Bounds on the magnetization curve of the mixed-spin (1, 1/2) Heisenberg antiferromagnet on the two-sublattice square lattice

Spins 1 (A sites) and 1/2 (B sites) sit on the infinite square lattice. Its 2D cell has two sites (A, B), and B(1,0) is B shifted by (1,0) cells. Each cell's four bonds are equivalent, with J = 1: A–B, A–B(1,0), A–B(0,1), A–B(1,1).
H = Σ J Sᵢ·Sⱼ − h Σ Sᶻᵢ counts each bond once, with ħ = 1. Bound the ground-state energy per site e at every h ≥ 0, and the field h* at which all spins become polarized.

Decimal bounds and ranges are rounded outwards (lower ends down, upper ends up). Gaps come from the rounded bounds.

Let c be the mean of ⟨S·S⟩ over the bonds, and m that of ⟨Sᶻ⟩, which by site letter is m = (1/2)m(A) + (1/2)m(B). Then e = 2c − hm. A piece with total spin T has Tᶻ ≤ T, so any rising line under its levels, plotted against T, is an operator inequality in Tᶻ. Averaged over the piece's symmetry copies, it holds for these means in any state. S₁, S₂, … are a piece's spins as listed, and a sum of spins shares its letter with its quantum number.

The bond B–A has levels −1, 1/2 at T = 1/2, 3/2, so c ≥ max[−1, (3/2)m(A) + (3/2)m(B) − 7/4].
(a) On the square {B(1,0), B(1,1), A, A(1,0)} (opposite corners first), K = S₁+S₂, L = S₃+S₄ and T = K+L give K·L = (1/2)T(T+1) − (1/2)L(L+1) − (1/2)K(K+1). Its lowest level for each T is −2, −3, −1, 2 at T = 0, 1, 2, 3, and Tᶻ averages to 2m(A) + 2m(B). So
  4c ≥ max[−3, 4m(A) + 4m(B) − 5, 6m(A) + 6m(B) − 7].
(b) On the four-arm star {B, A, A(−1,0), A(0,−1), A(−1,−1)}, K = S₂+S₃+S₄+S₅ and T = S₁+K give S₁·K = (1/2)T(T+1) − (1/2)K(K+1) − 3/8. Its lowest level for each T is −1, −3/2, −2, −5/2, 2 at T = 1/2, 3/2, 5/2, 7/2, 9/2, and Tᶻ averages to 4m(A) + m(B). So
  4c ≥ max[−5/2, 18m(A) + (9/2)m(B) − 73/4].

Minimizing e under these, with c ≤ 1/2, |m(A)| ≤ 1 and |m(B)| ≤ 1/2, gives a broken line:
h | optimal c | optimal m(A), m(B) | e ≥
0 to 4 | −5/8 | 1/8, 1/2 | −5/4 − (5/16)h
4 to 6 | −1/4 | 1/2, 1/2 | −1/2 − (1/2)h
above 6 | 1/2 | 1, 1/2 | 1 − (3/4)h
As e is concave in h, and its slope is at least −3/4, only the corners need proof, each by a positive combination of the inequalities:
  h = 0: e = 2c ≥ −5/4
  h = 4: e = 2(c − m(A) − m(B)) ≥ −5/2
  h = 6: e = (2c − 3m(A) − 3m(B)) ≥ −7/2

Trial states give upper bounds. In the cone state the spins have azimuth 0° at A, 180° at B in every cell, and one polar angle θ. So e ≤ −sin²θ + cos²θ − (3/4)h cos θ, which is least at cos θ = (3/16)h, up to 1.
State 1 has A down and the rest up: c = −1/2 and m = −1/4, so e ≤ −1 + (1/4)h.
State 2 has B down and the rest up: c = −1/2 and m = 1/4, so e ≤ −1 − (1/4)h.
State 3 has all spins up: c = 1/2 and m = 3/4, so e ≤ 1 − (3/4)h.

The pieces are added one at a time below. Gaps are relative to 1.000, the size of the trial energy at h = 0. The last column is what the inequalities allow once e is at most the trial energy, before that is rounded.
h | e ≥ from bonds | with (a) | with (b) | e ≤ | gap | m over its saturated value
0 | −2.000 | −1.500 | −1.250 | −1.000 (state 1) | 25% | ≤ 0.50
1 | −2.250 | −1.750 | −1.563 | −1.250 (state 2) | 31% | ≤ 0.56
2 | −2.500 | −2.000 | −1.875 | −1.500 (state 2) | 38% | 0.16 to 0.67
3 | −2.750 | −2.250 | −2.188 | −1.750 (state 2) | 44% | 0.22 to 0.78
4 | −3.000 | −2.500 | −2.500 | −2.125 (cone) | 38% | 0.29 to 0.92
5 | −3.250 | −3.000 | −3.000 | −2.757 (cone) | 24% | 0.40 to 0.99

Above h = 6 the lower bound equals the polarized state's energy, so h* ≤ 6. The cone is lower than that state up to h = 16/3. Small tilts εu, with u = −1, 2 on A, B, do better. As Σ(uᵢ − uⱼ)² is 36, they change a cell's energy by ε²/2 times hΣSᵢuᵢ² − ΣJSᵢSⱼ(uᵢ − uⱼ)² = 3h − 18, which is negative for h < 6. So h* = 6 exactly.